An image state outside a dielectric in a pressing field and a parallel magnetic field

The image charge is 0.5, and its plane lies β = 3 behind the wall, so v = 0.125/(z + 3). In atomic units H = −½ d²/dz² + V on the continuum z > 0, with a hard wall at 0 and V = −v + 0.001z + 0.000002z², for B = 0.002 and an orbit centred on the wall. Enclose E, the second level.

Bounds are rounded outwards (lower ones down, upper ones up), and coefficients so as to lower each tangent and raise the parabola. Gaps and percentages come from the printed numbers.

Near 0, v ≈ 1/24 − (1/72)z, and far out v ≈ 0.125/z − 0.375/z². Since V ≥ −0.125/z, the Coulomb level with one node, n = 2, gives E ≥ −0.125²/(2·2²) = −1/512. V is convex in 1/z, so it lies above its tangent at z = 14, 0.02787 − 0.2918/z. Hence E ≥ 0.02787 − 0.2918²/(2·2²) ≥ 0.01722. V is concave in z², so it lies below the parabola 0.00302 + 0.00003098z² that touches at z = 21. Its frequency is ω = √0.00006196, so E ≤ 0.00302 + 3.5ω ≤ 0.03058.

Some values, each from the unrounded v:
z | z·v | V | tangent | parabola
0.6 | 0.0208 | −0.0341 | −0.458 | 0.00303
2 | 0.0500 | −0.0230 | −0.118 | 0.00314
5 | 0.0781 | −0.0106 | −0.0305 | 0.00379
10 | 0.0962 | 5.85e-4 | −0.00131 | 0.00612
20 | 0.109 | 0.0154 | 0.0133 | 0.0154
30 | 0.114 | 0.0280 | 0.0181 | 0.0309
50 | 0.118 | 0.0526 | 0.0220 | 0.0805
100 | 0.121 | 0.119 | 0.0250 | 0.313

Temple's E ≥ ⟨H⟩ − variance/(ρ − ⟨H⟩) needs a floor ρ under all but two levels. The tangent at z = 19, with n = 3, gives 0.03939 − 0.4817²/(2·3²) ≥ 0.02649, which is below E. Counting nodes in a staircase below V gives ρ = 0.0396.

Lehmann's and Ritz's bounds from z (1 + αz)exp(−αz), with a geometric sequence of α chosen afresh in each row. The moments (uncertified) are Ritz's, and the variance is that of the mixture with the highest Temple bound. Gaps are relative to the last ⟨v⟩.
functions | first α | ratio | ⟨z⟩ | ⟨v⟩ | variance | lower | upper | gap/⟨v⟩ | seconds, given the α
2 | 0.15 | 1.2 | 23.1 | 0.00650 | 3.7e-5 | 0.0248 | 0.0281 | 0.46 | 0.02
3 | 0.2 | 1.2 | 19.6 | 0.00728 | 1.2e-5 | 0.02591 | 0.02676 | 0.12 | 0.02
4 | 0.2 | 1.2 | 20.1 | 0.00711 | 4.7e-6 | 0.02644 | 0.02673 | 0.040 | 0.02
6 | 0.1 | 1.3 | 19.6 | 0.00715 | 1.6e-6 | 0.026502 | 0.026558 | 0.0078 | 0.03
9 | 0.2 | 1.2 | 19.5 | 0.00717 | 2.9e-8 | 0.0265375 | 0.0265392 | 2.4e-4 | 0.04
13 | 0.1 | 1.2 | 19.5 | 0.00717 | 2.0e-9 | 0.026538870 | 0.026538969 | 1.4e-5 | 0.06
18 | 0.06 | 1.2 | 19.5 | 0.00717 | 2.7e-11 | 0.0265389524 | 0.0265389544 | 2.8e-7 | 0.08

So 0.0265389524 ≤ E ≤ 0.0265389544. Half of the variance comes from z < 33 with two functions, and from z < 47 with 18. Relative to ⟨v⟩, the earlier lower bounds fall short of the best upper one by 397% (Coulomb) and 130% (tangent).

Varying the pressing field:
the pressing field | tangent | parabola | lower | upper
0.00035 | 0.00715 | 0.015146 | 0.0124074 | 0.0124075
0.0007 | 0.01287 | 0.02394 | 0.0204346 | 0.0204348
0.001 | 0.01722 | 0.03058 | 0.0265389 | 0.0265390
0.0014 | 0.02249 | 0.03861 | 0.0339649 | 0.0339651
0.0028 | 0.03835 | 0.06266 | 0.0562539 | 0.0562542